Effective mass along ∇z from the ground state's density, in a tetragonal lattice with space group P4/n

In the infinite continuum, H = −∇² + (∇²√ρ)/√ρ has ground state √ρ, where

ρ = 1 − 0.5 C₁ + 0.35 C₂
C₁ = sin x sin y cos z
C₂ = sin(2x + y) sin z + sin(x − 2y) sin z

The coordinates are the phases of the reciprocal basis vectors, in which ∇² = ∂x² + ∂y² + 0.75∂z². For small k along ∇z the lowest band is φ|k|². Bound φ = m/m*, which is also a mean-field condensate's superfluid fraction at this density.

Bounds are rounded outwards (lower ones down, upper ones up). Percentages come from the printed numbers.

For periodic u, the state √ρ exp(iκ(z + u)) has energy κ²J, where J = ⟨ρ|∇(z + u)|²⟩ is a mean over the cell. The best u is exact to order κ², so φ = min J/0.75. Subdividing the cell proves 0.13 ≤ ρ ≤ 1.87, so φ ≥ 0.13. By Cauchy–Schwarz, any conserved current also gives a lower bound. A uniform one gives φ ≥ 1/⟨1/ρ⟩ ≥ 0.88, and straight streamlines (Leggett) the mean of each line's harmonic mean, φ ≥ 0.89. At fixed z, ρ averages to 1, so no u(z) improves on φ ≤ 1.

Any u has a residual r = ∇·ρ∇(z + u), and correcting it would lower J by exactly ⟨r (−∇·ρ∇)⁻¹ r⟩. Replacing ρ there by its extremes puts the minimum between J − R/0.13 and J − R/1.87, where R = ⟨r (−∇²)⁻¹ r⟩. These 15 waves are needed, with −∇²f = tf:

wave | t | mean square
f₁ = sin x sin y sin z | 2.75 | 1/8
f₂ = sin(2x + y) cos z + sin(x − 2y) cos z | 5.75 | 1/2
f₃ = sin x + sin y | 1 | 1
f₄ = sin 2z | 3 | 1/2
f₅ = sin x cos 2z + sin y cos 2z | 4 | 1/2
f₆ = sin(2x − y) − sin(x + 2y) | 5 | 1
f₇ = cos 2x sin 2z + cos 2y sin 2z | 7 | 1/2
f₈ = sin(2x − y) cos 2z − sin(x + 2y) cos 2z | 8 | 1/2
f₉ = sin 3x + sin 3y | 9 | 1
f₁₀ = cos 2x cos 2y sin 2z | 11 | 1/8
f₁₁ = sin 3x cos 2z + sin 3y cos 2z | 12 | 1/2
f₁₂ = sin(3x + 2y) − sin(2x − 3y) | 13 | 1
f₁₃ = cos(3x − y) sin 2z − cos(x + 3y) sin 2z | 13 | 1/2
f₁₄ = sin(3x + 2y) cos 2z − sin(2x − 3y) cos 2z | 16 | 1/2
f₁₅ = cos(4x + 2y) sin 2z + cos(2x − 4y) sin 2z | 23 | 1/2

∇z·∇C₁ = −0.75 f₁ and ∇z·∇C₂ = 0.75 f₂. So u = 0 has r = 0.375 f₁ + 0.2625 f₂ and R = 0.375²×(1/8)/2.75 + 0.2625²×(1/2)/5.75 ≈ 0.012384, giving 0.872 ≤ φ ≤ 0.992, which gains nothing from below. Next vary u in f₁ and f₂.

−∇·(C₁∇f₁) = (3/16) f₄ − (7/16) f₇ + (11/16) f₁₀
−∇·(C₂∇f₁) = (1/8) f₃ + (1/16) f₅ − (1/8) f₆ + (5/16) f₈ + (3/8) f₉ − (9/16) f₁₁ − (5/8) f₁₂ + (13/16) f₁₄
−∇·(C₁∇f₂) = −(1/4) f₃ − (7/16) f₅ − (1/2) f₆ − (11/16) f₈ + (3/4) f₉ + (15/16) f₁₁ − f₁₂ − (19/16) f₁₄
−∇·(C₂∇f₂) = (3/4) f₄ − (13/4) f₁₃ − (23/8) f₁₅

With coefficients c₁ and c₂, J = 0.75 − 0.09375 c₁ − 0.2625 c₂ + 0.34375 c₁² + 2.875 c₂². Near its minimum, u = 0.14 f₁ + 0.05 f₂ has J ≈ 0.737675 and
r = −0.01 f₁ − 0.025 f₂ − 0.012375 f₃ − 0.014 f₅ − 0.006375 f₆ − 0.030625 f₇ − 0.0325 f₈ + 0.000375 f₉ + 0.048125 f₁₀ + 0.051 f₁₁ + 0.005625 f₁₂ + 0.056875 f₁₃ − 0.0695 f₁₄ + 0.0503125 f₁₅.
Then R ≈ 0.0008452 (its largest parts being 18% from f₃, 18% from f₁₄ and 15% from f₁₃), so 0.9748 ≤ φ ≤ 0.9830. The best u has the symmetry of ∇z·∇ρ, and all such waves up to a cutoff give:

symmetrized waves in u | J/0.75 ≤ | φ ≥ | φ ≤ | width/(1 − φ) | time
12 with t ≤ 5.75 | 0.9833 | 0.9776 | 0.9829 | 30% | 2 ms
27 with t ≤ 11.75 | 0.9831 | 0.9788 | 0.9828 | 23% | 1 ms
60 with t ≤ 20 | 0.98255 | 0.98172 | 0.98249 | 4.4% | 5 ms
132 with t ≤ 35.75 | 0.982423 | 0.982347 | 0.982418 | 0.40% | 7 ms
295 with t ≤ 61 | 0.9824102 | 0.9824028 | 0.9824097 | 0.039% | 24 ms
454 with t ≤ 81.75 | 0.9824091 | 0.9824074 | 0.9824090 | 0.0091% | 34 ms

So 1.0179059 ≤ m*/m ≤ 1.0179077. Second order in ρ − 1 gives 1 − 0.012384/0.75, which is provably too high, by about 6.1% of 1 − φ. Along ∇x, φ lies in [0.9593, 0.9596], so that direction is heavier.

Changing the modulation gives:

ρ | second order | certified φ
1 − 0.25 C₁ + 0.175 C₂ | 0.9959 | [0.9958, 0.9959]
1 + 0.35 C₂ | 0.9920 | [0.9917, 0.9918]
1 − 0.5 C₁ | 0.9915 | [0.9913, 0.9914]